Be₂⁷⁺ at a bond length of 1.5, lowest δg state: finding a lower bound with a short, complete proof

An electron moves around two fixed nuclei on the z axis: A, of charge 4, at z = −0.75, and B, of charge 4, at z = 0.75. Its distances are a from A and b from B. E is the lowest level with angular momentum 2 about the z axis. In atomic units, without the constant Coulomb energy between A and B,
  H = −∇²/2 + V, with V = −4/a − 4/b.
A large variational calculation gives a computed E, which guides the searches but is not used in the proofs. The task is to prove a lower bound without a basis set, and to find an upper bound.

Use the prolate spheroidal coordinates λ = 2(a + b)/3 and μ = 2(a − b)/3, and let p = λ² − μ², so that λ ≥ 1, −1 ≤ μ ≤ 1 and V = −32λ/(3p). The lowest state is unique and has no nodes beyond those that its symmetry forces, so it is χ times a function of λ and μ that is even in μ, where χ = (x + iy)². As ∇²χ = 0, ∇²(χf) = χΔf, where Δf = ∇²f + 2∇χ·∇f/χ. Then
  |∇λ|² = 16(λ² − 1)/(9p), |∇μ|² = 16(1 − μ²)/(9p), ∇λ·∇μ = 0, Δλ = 32λ/(3p), Δμ = −32μ/(3p).

The local energy of φ = χ exp(−S) is
  W = Hφ/φ = V + ΔS/2 − |∇S|²/2.
For any state ψ of this form, integration by parts gives ⟨ψ|H − W|ψ⟩ = ∫|∇ψ − ψ∇φ/φ|²/2 ≥ 0, so E ≥ inf W (Barta's inequality). Here S must be finite inside the region. It may have cusps, but no kink across a surface, which would add a delta function to W. To be checked by hand, the proof must be short, so allow at most 15 terms in the numerator of W minus a constant, as one fraction in λ and μ. Limits are for ε → 0⁺. Proved bounds are rounded outwards, the window comes from the printed bounds, and its percentage is rounded up.

A beam search adds simple terms to S one at a time, within that limit, with constants sized from the variational calculation. At each step it keeps up to three forms of S, judged by their gap to the computed E and the length of the numerator, and in all it tries about 80. The steps below retrace the winning form, and show in hindsight that all but the last fall short of the final bound. Each new term is compared with others that are picked afterwards, from those that do clearly worse, or from the best few of those that are too long for the search.

Start with S = αλ, for which
  W = −8α²(λ² − 1)/(9p) + 16(α − 2)λ/(3p).
A search over simple configurations finds a few that bound inf W from above.
  At λ = 1, μ = 1 − ε (at B), εW tends to C₁ = 8α/3 − 16/3, which must not be negative.
  At λ = 3, μ = 1 (on the axis, 1.5 from B), W is W₁ = −8α²/9 + 2α − 4.
So inf W ≤ W₁ + C₁/2 = −8α²/9 + 10α/3 − 20/3 = −85/24 − (8α − 15)²/72. Whatever the coefficients, that is at most −3.54.

Some candidates for a term βf, with all the coefficients optimized (computed):
  f | terms in the numerator | best β | inf W
  ln(5 + λ + μ) + ln(5 + λ − μ) | 16 | 13 | −3.26
  μ² | 5 | −0.24 | −2.86
  μ⁴ | 7 | −0.27 | −2.98
The winning form has f = μ², for which Δf = 32(1 − 7μ²)/(9p), so that S = αλ + βμ² and
  W = 16β(1 − μ²)/(9p) − 8α²(λ² − 1)/(9p) + 16(α − 2)λ/(3p) − 32βμ²/(3p) − 32β²μ²(1 − μ²)/(9p).
A search over simple configurations finds a few that bound inf W from above.
  At λ = 2, μ = 0 (in the midplane), W is W₁ = −2α²/3 + 8α/3 + 4β/9 − 16/3.
  At λ = 3, μ = 1 (on the axis, 1.5 from B), W is W₂ = −8α²/9 + 2α − 4β/3 − 4.
So inf W ≤ 3W₁/4 + W₂/4 = −13α²/18 + 5α/2 − 5 = −295/104 − (26α − 45)²/936. Whatever the coefficients, that is at most −2.836.

Some candidates for a term γf, with all the coefficients optimized (computed):
  f | terms in the numerator | best γ | inf W
  μ⁴ | 7 | 0.0063 | −2.856
  ln(10 + λ² − μ²) | 19 | 0.73 | −2.835
  1/λ | 9 | 0.13 | −2.840
  ln(3 − μ²) | 11 | −0.076 | −2.856
  ln(λ) | 7 | −0.19 | −2.830
  λ² | 7 | no gain (meaning under about 1% of what is left to gain)
Another candidate within the limit, ln(1 + λ), does better at this step. But the winning form has f = ln(λ), for which Δf = 16(1/λ² + 5)/(9p), so that S = αλ + βμ² + γ ln(λ) and
  W = −8γ(λ² − 1)/(9λ²p) + 16β(1 − μ²)/(9p) + 16γ/(3p) + 16(α − 2)λ/(3p) − 32βμ²/(3p) − 32β²μ²(1 − μ²)/(9p) − 8(γ/λ + α)²(λ² − 1)/(9p).

Some candidates for a term δf, with all the coefficients optimized (computed):
  f | terms in the numerator | best δ | inf W
  μ⁴/λ² | 16 | 0.0046 | −2.8299
  λ² | 9 | no gain
  λμ² | 12 | no gain
  1/λ² | 10 | −0.036 | −2.8241
  1/λ | 9 | −0.11 | −2.8237
  ln(3 + λ² − μ²) | 25 | −0.060 | −2.8275
The winning form has f = 1/λ, for which Δf = −32(1/λ³ + 2/λ)/(9p), so that S = αλ + βμ² + γ ln(λ) + δ/λ.
The optimum has α ≈ 1.78, β ≈ −0.238, γ ≈ −0.326 and δ ≈ −0.106. To leave room to round the coefficients, aim for E ≥ −2.824. No short proof of that is found, nor of E ≥ −2.8243, so settle for E ≥ −2.825.

Round the coefficients to fractions one at a time, optimizing the rest again. Repeat with larger denominators, and keep the shortest proof found. With S = 1.775λ − 0.24μ² − 0.3225 ln(λ) − 0.105/λ,
  p(V + 2.825) = 113λ²/40 − 32λ/3 − 113μ²/40
  pΔS/2 = 14/(75λ³) − 43/(150λ²) + 28/(75λ) − 43/30 + 142λ/15 + 224μ²/75 − 32/75
  p|∇S|²/2 = 8(21/(200λ²) − 129/(400λ) + 71/40)²(λ² − 1)/9 + 128μ²(1 − μ²)/625
The variables separate, as p(W + 2.825) = F + G with
  F = 49/(5000λ⁴) + 1897/(15000λ³) + 7639/(60000λ²) − 4381/(7500λ) + 169819/180000 − 547λ/3000 + 11λ²/450
  G = −32/75 − 647μ²/15000 + 128μ⁴/625
Numerically, F is lowest near λ = 1.59, at 0.4313, and G near μ = 0.32, at −0.4289. As p > 0, it is enough to prove F ≥ 0.43 and G ≥ −0.43.
Clearing the denominators of F,
  N = 180000λ⁴(F − 0.43) = 1764 + 22764λ + 22917λ² − 105144λ³ + 92419λ⁴ − 32820λ⁵ + 4400λ⁶
Put λ = 1 + v, with v ≥ 0. Then
  N = 6300 − 14858v − 201v² + 24332v³ − 5681v⁴ − 6420v⁵ + 4400v⁶
Rounding each coefficient down gives N ≥ 10Q, where
  Q = 630 − 1500v − 21v² + 2400v³ − 570v⁴ − 650v⁵ + 440v⁶
    Its terms come closest to cancelling near v = 0.59, so try simple squares, including some that are small there, and choose among them by linear programming:
    = v(3 − 8v + 4v²)²(37 + 20v) + 62(3 − 5v)² + 72 + 27v + 25v² + 104v³ + 38v⁴ + 38v⁵ + 120v⁶
Clearing the denominators of G,
  M = 15000(0.43 + G) = 50 − 647μ² + 3072μ⁴
Using the symmetry, take 0 ≤ μ ≤ 1. Then rounding each coefficient down gives M ≥ 50R, where
  R = 1 − 14μ² + 60μ⁴
    Its terms come closest to cancelling near μ² = 0.13, so try simple squares, including some that are small there, and choose among them by linear programming:
    = (1 − 7μ²)² + 11μ⁴
In the final forms, every term is a product of squares and of factors that are nonnegative in the allowed ranges, so W ≥ −2.825 everywhere, and E ≥ −2.825.

For an upper bound, try ψ = χP exp(−S), with S = αλ and P a polynomial. With the parameters optimized (computed), a constant polynomial gives −2.81766.
For one more term in it, seven candidates are tried. The best, and a few of those that do clearly worse, would give:
  μ²: −2.82162
  λ³: −2.81806
  μ⁴: −2.82053
  λ: −2.81820
Keep μ².
The other six are tried for the next term, and are listed in the same way:
  λ: −2.82206
  λ²μ²: −2.82164
  μ⁴: −2.82163
  λμ²: −2.82162
Keep λ.

Take S = 11λ/6 and P = 12 + 5μ² + 4λ. By the variational principle E ≤ ⟨WP² + |∇P|²/2⟩/⟨P²⟩, where ⟨X⟩ is the mean of X with weight |χ|² exp(−2S). Here
  W = V + ΔS/2 − |∇S|²/2 = 2(121 − 36λ − 121λ²)/(81p)
  P² = 144 + 96λ + 16λ² + 120μ² + 40λμ² + 25μ⁴
  |∇P|²/2 = −32(4 − 4λ² − 25μ² + 25μ⁴)/(9p)
The volume element times |χ|² is proportional to (1 − μ²)²(λ² − 1)²(λ² − μ²), with μ from 0 to 1 and λ from 1 to ∞. Every integrand is then a polynomial times exp(−kλ), and the integrals Aₙ of λⁿ exp(−kλ) obey Aₙ = A₀ + nAₙ₋₁/k.
With the exact means, ⟨P²⟩ ≈ 490.7660 and ⟨WP² + |∇P|²/2⟩ ≈ −1384.965, which proves E ≤ −2.82204.

Together, −2.825 ≤ E ≤ −2.82204, a window of 0.00296. The continuum for this symmetry starts at 0, so the state is bound, and the window is at most 0.11% of its binding energy.